Is there a complete gap above band 3 of a hexagonal lattice with plane group p3?

An atom in the infinite continuum has H = −∇² + V with

V = 0.3 [cos x + cos y + cos(x − y)] − 0.5 [sin x − sin y − sin(x − y)] − 0.4 [sin(2x − y) − sin(x − 2y) − sin(x + y)].

The coordinates are the phases bᵢ·r of the cell's reciprocal basis, so ∇² = ∂x² + ∂x∂y + ∂y², with energies in units of ħ²b₁²/2m. Reciprocal vectors G = (h, j) have integer entries, and |G|² = h² + hj + j². Bound Δ = min E₄(k) − max E₃(k), over the whole Brillouin zone of the primitive cell.

Bounds are rounded outwards (lower ones down, upper ones up), and squared distances are rounded up. Percentages and bounds on Δ come from the printed numbers, unless marked “before rounding” or “by slope”.

Term by term V ≥ −(0.3×3 + 0.5×3 + 0.4×3) = −3.6, and subdividing the cell proves V ≥ v = −1.75. Treated as separate oscillators (uncertified), the wells give Δ ≈ 1.3.

well at (in units of π) | per primitive cell | V | curvatures κ | quanta √(2κ) | lowest level
(2/3, 4/3) | 1 | −1.75 | 0.875, 0.875 | 1.32, 1.32 | −0.43

Symmetry and time reversal leave 1/6 of the zone, a triangle with corners Γ = (0, 0), K′ = (2/3, −1/3) and K = (1/3, 1/3), where |k|² ≤ 1/3. Plane waves up to a cutoff give upper bounds. On the rest H(k) ≥ d(G) = (|G| − |k|max)² − 1.75. If every d exceeds 1.3, subtracting Σ V|G⟩⟨G|V/(d − 1.3) over them (Schur) gives a lower matrix, whose levels below 1.3 are lower bounds at every k. Where a coarse search puts the edges, the two matrices give:

G² up to | waves | least d | E₃ at Γ | E₄ at Γ
3 | 13 | (√4 − 0.577)² − 1.75 ≈ 0.3 | ≤ 0.455, no lower bound | ≤ 0.788, no lower bound
4 | 19 | (√7 − 0.577)² − 1.75 ≈ 2.5 | [0.312, 0.387] | [0.717, 0.748]
13 | 55 | (√16 − 0.577)² − 1.75 ≈ 10.0 | [0.372289, 0.372322] | [0.741170, 0.741179]

With 55 waves, the symmetry points and corners show that Δ ≤ 0.742 − 0.372 = 0.37:

k | levels for V = 0 | lower bands, roughly | E₃ | E₄
Γ | 0, 1 (×6) | −0.62, 0.37 | [0.372, 0.373] | [0.741, 0.742]
M = (1/2, 0) | 1/4 (×2), 3/4 (×2) | −0.60, 0.19 | [0.322, 0.323] | [0.932, 0.933]
K′ | 1/3 (×3), 4/3 (×3) | −0.59, 0.23 | [0.235, 0.236] | [1.159, 1.160]

In between, use that H(k) − |k|² is affine in k. Cut the domain into six cells and freeze the three lowest states of each centre. Their top Ritz value is at least E₃ and convex in k, so the corners prove E₃ ≤ 0.454:

corners | top Ritz value there
Γ, (1/3, −1/6), (1/6, 1/6) | 0.454, 0.396, 0.397
(1/6, 1/6), (1/3, −1/6), (1/3, 1/12) | 0.374, 0.421, 0.334
(1/6, 1/6), (1/3, 1/12), K | 0.346, 0.343, 0.268
(1/3, −1/6), (1/2, 0), (1/3, 1/12) | 0.386, 0.335, 0.355
(1/3, −1/6), K′, (1/2, 0) | 0.358, 0.275, 0.388
(1/3, 1/12), (1/2, 0), K | 0.332, 0.369, 0.290

For E₄, cut the domain afresh, and in each cell add to the lower matrix a large multiple of the projector on the centre's three lowest states. That has rank three, so the least eigenvalue μ is still at most E₄. For any point c, μ − |k − c|² is concave in k, so its least value at the corners bounds the whole cell. With rounded entries this gives E₄ ≥ 0.729:

corners | μ there | c | squared distance to c | least difference
Γ, (1/12, −1/24), (1/12, 1/12) | 0.729, 0.752, 0.789 | Γ | 0, 0.006, 0.021 | 0.729
(1/12, −1/24), (1/6, −1/12), (1/12, 1/12) | 0.753, 0.795, 0.785 | (1/12, −1/24) | 0, 0.006, 0.016 | 0.753
(1/12, 1/12), (1/6, −1/12), (1/6, 1/6) | 0.801, 0.764, 0.913 | (1/6, −1/12) | 0.021, 0, 0.063 | 0.764
(1/6, −1/12), (1/3, −1/6), (1/6, 1/6) | 0.790, 0.899, 0.859 | (1/6, −1/12) | 0, 0.021, 0.063 | 0.790
(1/6, 1/6), (1/3, −1/6), K | 0.918, 0.781, 1.113 | (1/3, −1/6) | 0.084, 0, 0.250 | 0.781
(1/3, −1/6), K′, K | 0.894, 1.061, 0.871 | (0.33, 0.11) | 0.076, 0.161, 0.051 | 0.818

Conversely, E₃ ≥ 0.372289 at Γ and E₄ ≤ 0.741179 there too, so Δ ≤ 0.368890. The slack is the distance to that, as a share of its size. Now bisect the worst cell repeatedly, each half keeping its parent's bound if that is better. Here the corner values and distances aren't rounded. For comparison, the last column uses only that √(E + 1.75) has slope at most 1 in k, with at least as many cells.

cells | max E₃ ≤ | min E₄ ≥ | Δ ≥ | slack | time | Δ ≥, by slope
1 + 1 | 0.566 | 0.634 | 0.068 | 82% | 6 ms | −1.467
6 + 6 | 0.454 | 0.729 | 0.275 | 25% | 51 ms | −0.556
24 + 24 | 0.3772 | 0.7411 | 0.3639 | 1.4% | 0.2 s | −0.056
100 + 24 | 0.372322 | 0.741170 | 0.368848 | 0.011% | 0.4 s | 0.209

So 0.368848 ≤ Δ ≤ 0.368890, and the gap is complete. Before rounding, the cutoff's uncertainty in the two levels behind the upper bound makes up nearly all of this interval. Discarding the cells whose bounds rule them out puts the maximum within 0.019 of Γ and the minimum within 0.0046 of Γ, up to symmetry. The oscillator estimate is about 3.5 times the gap.

The same proof at other depths gives:

V scaled by | max E₃ | min E₄ | Δ
0.25 | [0.874, 0.876] | [0.804, 0.805] | [−0.072, −0.069]
0.5 | [0.727, 0.728] | [0.805, 0.806] | [0.077, 0.079]
0.75 | [0.559, 0.561] | [0.770, 0.771] | [0.209, 0.212]
1 | [0.372289, 0.372322] | [0.741170, 0.741179] | [0.368848, 0.368890]

The gap opens between 0.25 and 0.5 times this depth.